# Ruling out fractional charges with products of consecutive integers: 8 electrons in 6 orbitals of the molecule CSC(=O)CF

The molecule C₃H₅FOS (SMILES CSC(=O)CF, with its heavy atoms numbered from the left). Its heavy atoms lie in the xy plane. Bond lengths in Å: C3–C5 1.51; C5–F 1.36. We keep 8 electrons in 6 atom-centred combinations of RHF/6-31G* orbitals, and freeze the other 48. They are 1 = sp(C3→C5), 2 = sp(C5→C3), 3 = pz(F), 4 = sp(C5→F), 5 = sp(F→C5), 6 = p(F). Only h_pp and the Coulomb integrals (pp|qq) are kept, with the mean field of the other repulsion integrals included in h.

H = Σ h_pq E_pq + ½ Σ (pq|rs) (E_pq E_rs − δ_qr E_ps), where E_pq = a†_p↑ a_q↑ + a†_p↓ a_q↓. It is defined by these rounded integrals, in units of 5 millihartree, with h_pq = h_qp and (pq|rs) = (qp|rs) = (rs|pq). Any others are zero.
h11 = −532, h22 = −660, h33 = −1048, h44 = −752, h55 = −1197, h66 = −1049
(11|11) = 168, (11|22) = 102, (11|33) = 49, (11|44) = 75, (11|55) = 55, (11|66) = 50, (22|22) = 158, (22|33) = 67, (22|44) = 125, (22|55) = 79, (22|66) = 68, (33|33) = 179, (33|44) = 88, (33|55) = 177, (33|66) = 162, (44|44) = 149, (44|55) = 110, (44|66) = 88, (55|55) = 234, (55|66) = 177, (66|66) = 179

Proved bounds with decimals are rounded down, and the gaps between bounds come from the printed numbers. Means, estimates and other approximate numbers below are rounded one at a time, so a list of them can miss its exact total in the last digit, and one that shows as zero may just be small. The bounds and gains that are used to compare choices come from unrounded coefficients, so a proof with rounded ones can differ from them. Choices that are combined are tuned again together, so their gains do not simply add.

With no hopping, H depends only on the occupations n_p, which are 0, 1 or 2 and add up to 8:
H = Σ h_pp n_p + ½ Σ (pp|pp) n_p (n_p − 1) + Σ_{p<q} (pp|qq) n_p n_q.
Its lowest value E belongs to the best way of assigning whole electrons to the atoms' orbitals. Finding that is hard in general, and a lower bound that is to stay tight as a real molecule's bonds are pulled apart has to solve a problem of this type. The aim is to prove which assignment is best without listing them all.

## Letting the occupations be any real numbers

Eliminate n6 with the total, and complete the square in each of the others. The weights are all positive, and the constant that is left gives E ≥ −4304.25. All the squares vanish when every orbital has the same potential, as in electronegativity equalization, which happens at
n ≈ (1.03, 0.99, 1.68, 0.45, 2.24, 1.62).

## A good assignment

Rounding these so as to keep their total gives the occupations 112022, with the energy −4286. Now try moving one electron at a time.
From 112022, the best moves change the energy by 25 for 2 → 4, 7 for 3 → 4, 31 for 5 → 4 and 6 for 6 → 4. None of them lowers it, so E ≤ −4286.

## Using that they are integers

Any sum q of occupations, with signs, is an integer, so (q − k)(q − k − 1) ≥ 0 for every integer k. Products of any two of the n_p and 2 − n_p are nonnegative too. We may subtract positive multiples of these from H, so long as its quadratic part stays positive, and complete the squares again. A product can help only if it is negative where the bound is now reached. And if the proof is to be exact, the product must be zero for the best assignment.

So in each round we use the unrounded occupations to evaluate (q − k)(q − k − 1) for every short sum q, with the k that makes it lowest, and every product of two of the n_p and 2 − n_p. Each table below has up to ten of the negative ones, picked to favour those that are short, strongly negative, and zero for our assignment. Rounding their tuned multiples can make the quadratic part negative, so we try five choices of safety margin and number of decimals, and keep the first whose bound rounds up to the highest integer.

## Round 1

With sums of up to four occupations, there are 302 products to choose from.

| product | its value there | gain, if it alone is added (computed) |
| --- | --- | --- |
| (n3 − 1)(n3 − 2) | −0.22 | 1.5 |
| (n5 − 2)(n5 − 3) | −0.18 | 1.3 |
| (n6 − 1)(n6 − 2) | −0.24 | 2.0 |
| n4 (n4 − 1) | −0.25 | 4.0 |
| n5 (2 − n5) | −0.54 | 1.3 |
| (n1 + n4 − 1)(n1 + n4 − 2) | −0.25 | 3.2 |
| (n1 + n6 − 2)(n1 + n6 − 3) | −0.23 | 1.5 |
| (n2 + n3 − 2)(n2 + n3 − 3) | −0.22 | 0.9 |
| (n2 + n4 − 1)(n2 + n4 − 2) | −0.25 | 7.6 |
| (n2 + n6 − 2)(n2 + n6 − 3) | −0.24 | 1.3 |

Each of these is zero for 112022.

Tuning all the multiples together, and leaving out those that add little, subtract
7.7(n3 − 1)(n3 − 2) + 9.1(n6 − 1)(n6 − 2) + 4 n5 (2 − n5) + 13.7(n1 + n4 − 1)(n1 + n4 − 2) + 34.8(n2 + n4 − 1)(n2 + n4 − 2)
Completing the squares exactly then gives E ≥ −4288.70.

## Round 2

With the best multiples the quadratic part becomes flat in some directions, so the bound is now reached on a whole line or plane, and what matters is a product's mean over a distribution there. The distribution that the products so far can't rule out has means and variances of about
(1.36, 0.42, 1.81, 0.58, 2.00, 1.83) and (0.00, 0.03, 0.15, 0.02, 0.00, 0.14).

| product | its mean there | gain, if it alone is added (computed) |
| --- | --- | --- |
| (n1 − 1)(n1 − 2) | −0.23 | 0.7 |
| n2 (n2 − 1) | −0.21 | 0.2 |
| n4 (n4 − 1) | −0.22 | 0.2 |
| (n1 + n5 − 3)(n1 + n5 − 4) | −0.23 | 0.6 |
| (n1 − n5 + 1)(n1 − n5) | −0.22 | 0.6 |
| (n2 + n5 − 2)(n2 + n5 − 3) | −0.20 | 0.1 |
| (n2 − n5 + 2)(n2 − n5 + 1) | −0.22 | 0.2 |
| (n3 + n4 − 2)(n3 + n4 − 3) | −0.18 | 0.0 |
| (n3 + n6 − 3)(n3 + n6 − 4) | −0.23 | 1.5 |
| (n4 + n5 − 2)(n4 + n5 − 3) | −0.23 | 0.3 |

Each of these is zero for 112022.

Tuning all the multiples together, and leaving out those that add little, subtract in all
7.3(n3 − 1)(n3 − 2) + 8.5(n6 − 1)(n6 − 2) + 10(n1 + n4 − 1)(n1 + n4 − 2) + 35(n2 + n4 − 1)(n2 + n4 − 2) + 4.8(n1 − 1)(n1 − 2) + 3.1(n1 + n5 − 3)(n1 + n5 − 4) + 11.5(n3 + n6 − 3)(n3 + n6 − 4)
Completing the squares exactly then gives E ≥ −4286.74.

## Result

Every assignment has an integer energy, so the bound can be rounded up. That proves that E = −4286 exactly for this Hamiltonian, and that no assignment is better than 112022. Letting the occupations be any real numbers made the first bound too low by about 91 millihartree.

# The same method for 8 electrons in 6 orbitals of the molecule CSC(=O)CF with its C5–F bond stretched to 1.55 Å

The molecule C₃H₅FOS (SMILES CSC(=O)CF, with its heavy atoms numbered from the left), with its C5–F bond stretched from 1.36 to 1.55 Å. Its heavy atoms lie in the xy plane. Bond lengths in Å: C3–C5 1.51. We keep 8 electrons in 6 atom-centred combinations of RHF/6-31G* orbitals, and freeze the other 48. They are 1 = sp(C3→C5), 2 = sp(C5→C3), 3 = pz(F), 4 = sp(C5→F), 5 = sp(F→C5), 6 = p(F). Only h_pp and the Coulomb integrals (pp|qq) are kept, with the mean field of the other repulsion integrals included in h.

H = Σ h_pq E_pq + ½ Σ (pq|rs) (E_pq E_rs − δ_qr E_ps), where E_pq = a†_p↑ a_q↑ + a†_p↓ a_q↓. It is defined by these rounded integrals, in units of 5 millihartree, with h_pq = h_qp and (pq|rs) = (qp|rs) = (rs|pq). Any others are zero.
h11 = −511, h22 = −623, h33 = −1019, h44 = −698, h55 = −1121, h66 = −1018
(11|11) = 167, (11|22) = 102, (11|33) = 46, (11|44) = 74, (11|55) = 50, (11|66) = 46, (22|22) = 158, (22|33) = 61, (22|44) = 123, (22|55) = 70, (22|66) = 61, (33|33) = 179, (33|44) = 79, (33|55) = 171, (33|66) = 161, (44|44) = 144, (44|55) = 96, (44|66) = 79, (55|55) = 215, (55|66) = 171, (66|66) = 178

With no hopping, H depends only on the occupations n_p, which are 0, 1 or 2 and add up to 8:
H = Σ h_pp n_p + ½ Σ (pp|pp) n_p (n_p − 1) + Σ_{p<q} (pp|qq) n_p n_q.
Its lowest value E belongs to the best way of assigning whole electrons to the atoms' orbitals.

## Letting the occupations be any real numbers

Eliminate n6 with the total, and complete the square in each of the others. The weights are all positive, and the constant that is left gives E ≥ −4119.97. All the squares vanish when every orbital has the same potential, as in electronegativity equalization, which happens at
n ≈ (1.02, 0.91, 1.66, 0.61, 2.14, 1.67).

## A good assignment

Rounding these so as to keep their total gives the occupations 112022, with the energy −4096. Now try moving one electron at a time.
From 112022, the best moves change the energy by 21 for 2 → 4, −3 for 3 → 4, 13 for 5 → 4 and −3 for 6 → 4. Take 3 → 4.
From 111122, the best moves change the energy by 24 for 2 → 3, 3 for 4 → 3, 16 for 5 → 3 and 0 for 6 → 3. None of them lowers it, so E ≤ −4099.

## Round 1

With sums of up to four occupations, there are 302 products to choose from.

| product | its value there | gain, if it alone is added (computed) |
| --- | --- | --- |
| (n3 − 1)(n3 − 2) | −0.22 | 1.7 |
| (n5 − 2)(n5 − 3) | −0.12 | 0.4 |
| (n6 − 1)(n6 − 2) | −0.22 | 1.5 |
| n4 (n4 − 1) | −0.24 | 3.0 |
| (n1 + n3 − 2)(n1 + n3 − 3) | −0.22 | 1.3 |
| (n1 + n4 − 1)(n1 + n4 − 2) | −0.23 | 2.0 |
| (n2 + n3 − 2)(n2 + n3 − 3) | −0.25 | 1.6 |
| (n2 + n4 − 1)(n2 + n4 − 2) | −0.25 | 9.5 |
| (n2 + n6 − 2)(n2 + n6 − 3) | −0.24 | 1.5 |
| (n3 + n6 − 3)(n3 + n6 − 4) | −0.22 | 2.0 |

Each of these is zero for 111122.

Tuning all the multiples together, and leaving out those that add little, subtract
8.9(n3 − 1)(n3 − 2) + 3.9(n5 − 2)(n5 − 3) + 8.5(n6 − 1)(n6 − 2) + 10.2(n1 + n4 − 1)(n1 + n4 − 2) + 37.8(n2 + n4 − 1)(n2 + n4 − 2) + 9.8(n3 + n6 − 3)(n3 + n6 − 4)
Completing the squares exactly then gives E ≥ −4102.66.

## Round 2

With the best multiples the quadratic part becomes flat in some directions, so the bound is now reached on a whole line or plane, and what matters is a product's mean over a distribution there. The distribution that the products so far can't rule out has means and variances of about
(0.88, 0.85, 1.33, 1.12, 2.04, 1.78) and (0.00, 0.01, 0.22, 0.01, 0.04, 0.17).

| product | its mean there | gain, if it alone is added (computed) |
| --- | --- | --- |
| (n4 − 1)(n4 − 2) | −0.09 | 0.1 |
| n1 (n1 − 1) | −0.10 | 0.1 |
| n2 (n2 − 1) | −0.12 | 0.3 |
| (n1 + n2 − 1)(n1 + n2 − 2) | −0.20 | 1.4 |
| (n1 − n4 + 1)(n1 − n4) | −0.15 | 0.1 |
| (n2 − n4 + 1)(n2 − n4) | −0.20 | 0.2 |
| (n2 − n5 + 2)(n2 − n5 + 1) | −0.14 | 0.2 |
| (n1 + n2 − n4)(n1 + n2 − n4 − 1) | −0.23 | 0.2 |
| (n1 + n2 − n5 + 1)(n1 + n2 − n5) | −0.18 | 0.7 |
| (n1 + n2 + n5 − n4 − 2)(n1 + n2 + n5 − n4 − 3) | −0.22 | 0.2 |

Each of these is zero for 111122.

Tuning all the multiples together, and leaving out those that add little, subtract in all
8.9(n3 − 1)(n3 − 2) + 4.4(n5 − 2)(n5 − 3) + 8.5(n6 − 1)(n6 − 2) + 12(n1 + n4 − 1)(n1 + n4 − 2) + 38.2(n2 + n4 − 1)(n2 + n4 − 2) + 9.4(n3 + n6 − 3)(n3 + n6 − 4) + 7.2(n1 + n2 − 1)(n1 + n2 − 2)
Completing the squares exactly then gives E ≥ −4101.32.

## Round 3

With the best multiples the quadratic part becomes flat in some directions, so the bound is now reached on a whole line or plane, and what matters is a product's mean over a distribution there. The distribution that the products so far can't rule out has means and variances of about
(0.82, 1.12, 1.51, 0.83, 2.03, 1.68) and (0.00, 0.06, 0.25, 0.20, 0.03, 0.22).

| product | its mean there | gain, if it alone is added (computed) |
| --- | --- | --- |
| (n2 − 1)(n2 − 2) | −0.05 | 0.0 |
| n1 (n1 − 1) | −0.14 | 0.1 |
| (n1 + n5 − 2)(n1 + n5 − 3) | −0.09 | 0.1 |
| (n1 − n2 + 1)(n1 − n2) | −0.14 | 0.0 |
| (n1 − n5 + 2)(n1 − n5 + 1) | −0.14 | 0.0 |
| (n2 + n5 − 3)(n2 + n5 − 4) | −0.12 | 0.0 |
| (n1 + n2 + n4 − 2)(n1 + n2 + n4 − 3) | −0.12 | 2.2 |
| (n1 + n4 − n5 + 1)(n1 + n4 − n5) | −0.14 | 0.0 |
| (n1 − n2 − n5 + 3)(n1 − n2 − n5 + 2) | −0.21 | 0.0 |
| (n1 + n2 + n4 − n5)(n1 + n2 + n4 − n5 − 1) | −0.18 | 0.2 |

Each of these is zero for 111122.

Tuning all the multiples together, and leaving out those that add little, subtract in all
8(n3 − 1)(n3 − 2) + 9(n6 − 1)(n6 − 2) + 18(n2 + n4 − 1)(n2 + n4 − 2) + 4(n1 + n2 − 1)(n1 + n2 − 2) + 53(n1 + n2 + n4 − 2)(n1 + n2 + n4 − 3)
Completing the squares exactly then gives E ≥ −4099.26.

## Result

Every assignment has an integer energy, so the bound can be rounded up. That proves that E = −4099 exactly for this Hamiltonian, and that no assignment is better than 111122. Letting the occupations be any real numbers made the first bound too low by about 105 millihartree.

# The same method for 8 electrons in 6 orbitals of the molecule CSC(=O)CF with its C5–F bond stretched to 3.10 Å

The molecule C₃H₅FOS (SMILES CSC(=O)CF, with its heavy atoms numbered from the left), with its C5–F bond stretched from 1.36 to 3.10 Å. Its heavy atoms lie in the xy plane. Bond lengths in Å: C3–C5 1.51. We keep 8 electrons in 6 atom-centred combinations of RHF/6-31G* orbitals, and freeze the other 48. They are 1 = sp(C3→C5), 2 = sp(C5→C3), 3 = pz(F), 4 = p(C5→F), 5 = p(F→C5), 6 = p(F). Only h_pp and the Coulomb integrals (pp|qq) are kept, with the mean field of the other repulsion integrals included in h.

H = Σ h_pq E_pq + ½ Σ (pq|rs) (E_pq E_rs − δ_qr E_ps), where E_pq = a†_p↑ a_q↑ + a†_p↓ a_q↓. It is defined by these rounded integrals, in units of 5 millihartree, with h_pq = h_qp and (pq|rs) = (qp|rs) = (rs|pq). Any others are zero.
h11 = −405, h22 = −460, h33 = −915, h44 = −449, h55 = −895, h66 = −913
(11|11) = 166, (11|22) = 101, (11|33) = 28, (11|44) = 73, (11|55) = 30, (11|66) = 28, (22|22) = 157, (22|33) = 33, (22|44) = 117, (22|55) = 35, (22|66) = 33, (33|33) = 178, (33|44) = 37, (33|55) = 155, (33|66) = 160, (44|44) = 122, (44|55) = 40, (44|66) = 37, (55|55) = 166, (55|66) = 154, (66|66) = 177

With no hopping, H depends only on the occupations n_p, which are 0, 1 or 2 and add up to 8:
H = Σ h_pp n_p + ½ Σ (pp|pp) n_p (n_p − 1) + Σ_{p<q} (pp|qq) n_p n_q.
Its lowest value E belongs to the best way of assigning whole electrons to the atoms' orbitals.

## Letting the occupations be any real numbers

Eliminate n6 with the total, and complete the square in each of the others. The weights are all positive, and the constant that is left gives E ≥ −3483.41. All the squares vanish when every orbital has the same potential, as in electronegativity equalization, which happens at
n ≈ (0.93, 0.76, 1.77, 0.93, 1.78, 1.83).

## A good assignment

Rounding these so as to keep their total gives the occupations 102122, with the energy −3430. Now try moving one electron at a time.
From 102122, the best moves change the energy by −31 for 3 → 2, −34 for 5 → 2, −25 for 5 → 4 and −30 for 6 → 2. Take 5 → 2.
From 112112, the best moves change the energy by 9 for 2 → 4, 3 for 3 → 5, 25 for 4 → 5 and 4 for 6 → 5. None of them lowers it, so E ≤ −3464.

## Round 1

With sums of up to four occupations, there are 302 products to choose from.

| product | its value there | gain, if it alone is added (computed) |
| --- | --- | --- |
| (n3 − 1)(n3 − 2) | −0.18 | 0.7 |
| (n5 − 1)(n5 − 2) | −0.17 | 0.6 |
| (n6 − 1)(n6 − 2) | −0.14 | 0.4 |
| n2 (n2 − 1) | −0.18 | 1.0 |
| (n2 + n3 − 2)(n2 + n3 − 3) | −0.25 | 1.7 |
| (n2 + n5 − 2)(n2 + n5 − 3) | −0.25 | 1.5 |
| (n2 + n6 − 2)(n2 + n6 − 3) | −0.24 | 1.3 |
| (n3 + n5 − 3)(n3 + n5 − 4) | −0.25 | 2.5 |
| (n3 + n6 − 3)(n3 + n6 − 4) | −0.24 | 2.0 |
| (n5 + n6 − 3)(n5 + n6 − 4) | −0.24 | 1.8 |

Each of these is zero for 112112.

Tuning all the multiples together, and leaving out those that add little, subtract
8.8 n2 (n2 − 1) + 8.5(n3 + n5 − 3)(n3 + n5 − 4) + 8.5(n3 + n6 − 3)(n3 + n6 − 4) + 8(n5 + n6 − 3)(n5 + n6 − 4)
Completing the squares exactly then gives E ≥ −3476.65.

## Round 2

With the best multiples the quadratic part becomes flat in some directions, so the bound is now reached on a whole line or plane, and what matters is a product's mean over a distribution there. The distribution that the products so far can't rule out has means and variances of about
(0.86, 1.00, 1.46, 0.74, 1.57, 2.36) and (0.00, 0.00, 0.05, 0.00, 0.16, 0.02).

| product | its mean there | gain, if it alone is added (computed) |
| --- | --- | --- |
| (n3 − 1)(n3 − 2) | −0.20 | 0.2 |
| (n6 − 2)(n6 − 3) | −0.21 | 0.1 |
| n1 (n1 − 1) | −0.12 | 1.2 |
| n3 (2 − n6) | −0.57 | 0.1 |
| n4 (n4 − 1) | −0.19 | 1.2 |
| n6 (2 − n6) | −0.89 | 0.2 |
| (n1 + n4 − 1)(n1 + n4 − 2) | −0.24 | 1.3 |
| (n1 − n6 + 2)(n1 − n6 + 1) | −0.23 | 0.1 |
| (n2 + n3 − 2)(n2 + n3 − 3) | −0.21 | 0.2 |
| (n2 + n6 − 3)(n2 + n6 − 4) | −0.21 | 0.1 |

Each of these is zero for 112112.

Tuning all the multiples together, and leaving out those that add little, subtract in all
13 n2 (n2 − 1) + 9(n3 + n5 − 3)(n3 + n5 − 4) + 7(n3 + n6 − 3)(n3 + n6 − 4) + 8(n5 + n6 − 3)(n5 + n6 − 4) + 14 n1 (n1 − 1) + 5 n4 (n4 − 1)
Completing the squares exactly then gives E ≥ −3474.88.

## Round 3

With the best multiples the quadratic part becomes flat in some directions, so the bound is now reached on a whole line or plane, and what matters is a product's mean over a distribution there. The distribution that the products so far can't rule out has means and variances of about
(0.99, 0.81, 1.48, 0.85, 1.57, 2.31) and (0.01, 0.15, 0.07, 0.13, 0.22, 0.02).

| product | its mean there | gain, if it alone is added (computed) |
| --- | --- | --- |
| (n3 − 1)(n3 − 2) | −0.18 | 0.2 |
| (n6 − 2)(n6 − 3) | −0.19 | 0.1 |
| n3 (2 − n6) | −0.49 | 0.2 |
| n6 (2 − n6) | −0.73 | 0.3 |
| (n1 − n3 + 1)(n1 − n3) | −0.22 | 0.2 |
| (n1 − n6 + 2)(n1 − n6 + 1) | −0.21 | 0.1 |
| (n2 + n3 − 2)(n2 + n3 − 3) | −0.19 | 0.1 |
| (n2 + n4 − 1)(n2 + n4 − 2) | −0.22 | 5.2 |
| (n3 − n4)(n3 − n4 − 1) | −0.23 | 0.1 |
| (n4 + n5 − 2)(n4 + n5 − 3) | −0.23 | 0.2 |

Each of these is zero for 112112.

Tuning all the multiples together, and leaving out those that add little, subtract in all
9 n2 (n2 − 1) + 8(n3 + n5 − 3)(n3 + n5 − 4) + 7(n3 + n6 − 3)(n3 + n6 − 4) + 8(n5 + n6 − 3)(n5 + n6 − 4) + 21 n1 (n1 − 1) + 3 n4 (n4 − 1) + 28(n2 + n4 − 1)(n2 + n4 − 2)
Completing the squares exactly then gives E ≥ −3469.48.

## Round 4

With the best multiples the quadratic part becomes flat in some directions, so the bound is now reached on a whole line or plane, and what matters is a product's mean over a distribution there. The distribution that the products so far can't rule out has means and variances of about
(0.90, 0.84, 1.65, 1.00, 1.36, 2.26) and (0.09, 0.13, 0.18, 0.00, 0.13, 0.02).

| product | its mean there | gain, if it alone is added (computed) |
| --- | --- | --- |
| (n5 − 1)(n5 − 2) | −0.10 | 0.1 |
| (n6 − 2)(n6 − 3) | −0.18 | 0.1 |
| n5 (2 − n6) | −0.39 | 0.2 |
| n6 (2 − n6) | −0.60 | 0.3 |
| (n1 + n2 − 1)(n1 + n2 − 2) | −0.19 | 1.4 |
| (n1 + n3 − 2)(n1 + n3 − 3) | −0.23 | 0.1 |
| (n1 − n5 + 1)(n1 − n5) | −0.24 | 0.1 |
| (n1 − n6 + 2)(n1 − n6 + 1) | −0.20 | 0.1 |
| (n2 + n5 − 2)(n2 + n5 − 3) | −0.16 | 0.1 |
| (n4 + n6 − 3)(n4 + n6 − 4) | −0.18 | 0.1 |

Each of these is zero for 112112.

Tuning all the multiples together, and leaving out those that add little, subtract in all
8.3(n3 + n5 − 3)(n3 + n5 − 4) + 6.7(n3 + n6 − 3)(n3 + n6 − 4) + 7.7(n5 + n6 − 3)(n5 + n6 − 4) + 16.4 n1 (n1 − 1) + 34.6(n2 + n4 − 1)(n2 + n4 − 2) + 13.2(n1 + n2 − 1)(n1 + n2 − 2) + 1.3(n1 − n5 + 1)(n1 − n5)
Completing the squares exactly then gives E ≥ −3467.80.

Before leaving any out or rounding, this round's tuning reached about −3467.45 (computed, not proved). We allow at most four rounds, so we stop here.

## Result

Every assignment has an integer energy, so the bound can be rounded up. That proves that −3467 ≤ E ≤ −3464 for this Hamiltonian, which leaves open whether 112112 is the best assignment.